Supersymmetric fermions on a graph of six sites and eight bonds

Spinless fermions may not occupy both ends of a bond, and the bonds are 1–2, 1–3, 2–3, 2–4, 3–4, 4–5, 4–6, 5–6. Pᵢ projects on the states with all neighbours of i empty, and H = Σᵢ λᵢ²Pᵢ + Σ λᵢλⱼ(Pᵢc†ᵢcⱼPⱼ + h.c.), the second sum over bonds. Find the lowest eigenvalue E₀, and the particle numbers N at which it occurs, for
  (a) λ = (1, 3, 3, 3, 2, 2)
  (b) λ = (1, 2, 2, 1, 1, 1)
  (c) λ = (1, 1, 1, 1, 1, 1)
  (d) λ = (1, 3, 3, 1, 1, 1)

(a) Q = Σ λᵢcᵢPᵢ has Q² = 0 and QQ† + Q†Q = H. So H ≥ 0, and Q pairs every state of positive energy with one of the other parity. Counting configurations by N gives Witten's index 1 − 6 + 7 = 2, so E₀ = 0. With kets listing the occupied sites, created in ascending order, Q|i⟩ = λᵢ|∅⟩ and
  Q|14⟩ = −3|1⟩ + |4⟩; Q|15⟩ = −2|1⟩ + |5⟩; Q|16⟩ = −2|1⟩ + |6⟩; Q|25⟩ = −2|2⟩ + 3|5⟩; Q|26⟩ = −2|2⟩ + 3|6⟩; Q|35⟩ = −2|3⟩ + 3|5⟩; Q|36⟩ = −2|3⟩ + 3|6⟩
On N = 1 to 2, Q has the ranks 1, 5, whatever the λ, as rescaling each ket by the product of its λᵢ shows. A sector has as many zero-energy states as configurations, minus the ranks of Q into it and out of it. At N = 2 the number of zero-energy states is 7 − 5 = 2, such as 3|15⟩ − 3|16⟩ − |25⟩ + |26⟩. On that state Q gives the coefficients −6 + 6 on |1⟩, 2 − 2 on |2⟩, 3 − 3 on |5⟩, −3 + 3 on |6⟩, and Q† finds no free site. All these sums vanish. So E₀ = 0, and it occurs only at N = 2.

(b) Now
  Q|14⟩ = −|1⟩ + |4⟩; Q|15⟩ = −|1⟩ + |5⟩; Q|16⟩ = −|1⟩ + |6⟩; Q|25⟩ = −|2⟩ + 2|5⟩; Q|26⟩ = −|2⟩ + 2|6⟩; Q|35⟩ = −|3⟩ + 2|5⟩; Q|36⟩ = −|3⟩ + 2|6⟩
On N = 1 to 2, Q has the ranks 1, 5. At N = 2 the number of zero-energy states is 7 − 5 = 2, such as 2|15⟩ − 2|16⟩ − |25⟩ + |26⟩. On that state Q gives the coefficients −2 + 2 on |1⟩, 1 − 1 on |2⟩, 2 − 2 on |5⟩, −2 + 2 on |6⟩, and Q† finds no free site. All these sums vanish. So E₀ = 0, and it occurs only at N = 2.

(c) Now
  Q|14⟩ = −|1⟩ + |4⟩; Q|15⟩ = −|1⟩ + |5⟩; Q|16⟩ = −|1⟩ + |6⟩; Q|25⟩ = −|2⟩ + |5⟩; Q|26⟩ = −|2⟩ + |6⟩; Q|35⟩ = −|3⟩ + |5⟩; Q|36⟩ = −|3⟩ + |6⟩
On N = 1 to 2, Q has the ranks 1, 5. At N = 2 the number of zero-energy states is 7 − 5 = 2, such as |15⟩ − |16⟩ − |25⟩ + |26⟩. On that state Q gives the coefficients −1 + 1 on |1⟩, 1 − 1 on |2⟩, 1 − 1 on |5⟩, −1 + 1 on |6⟩, and Q† finds no free site. All these sums vanish. So E₀ = 0, and it occurs only at N = 2.

(d) Now
  Q|14⟩ = −|1⟩ + |4⟩; Q|15⟩ = −|1⟩ + |5⟩; Q|16⟩ = −|1⟩ + |6⟩; Q|25⟩ = −|2⟩ + 3|5⟩; Q|26⟩ = −|2⟩ + 3|6⟩; Q|35⟩ = −|3⟩ + 3|5⟩; Q|36⟩ = −|3⟩ + 3|6⟩
On N = 1 to 2, Q has the ranks 1, 5. At N = 2 the number of zero-energy states is 7 − 5 = 2, such as 3|15⟩ − 3|16⟩ − |25⟩ + |26⟩. On that state Q gives the coefficients −3 + 3 on |1⟩, 1 − 1 on |2⟩, 3 − 3 on |5⟩, −3 + 3 on |6⟩, and Q† finds no free site. All these sums vanish. So E₀ = 0, and it occurs only at N = 2.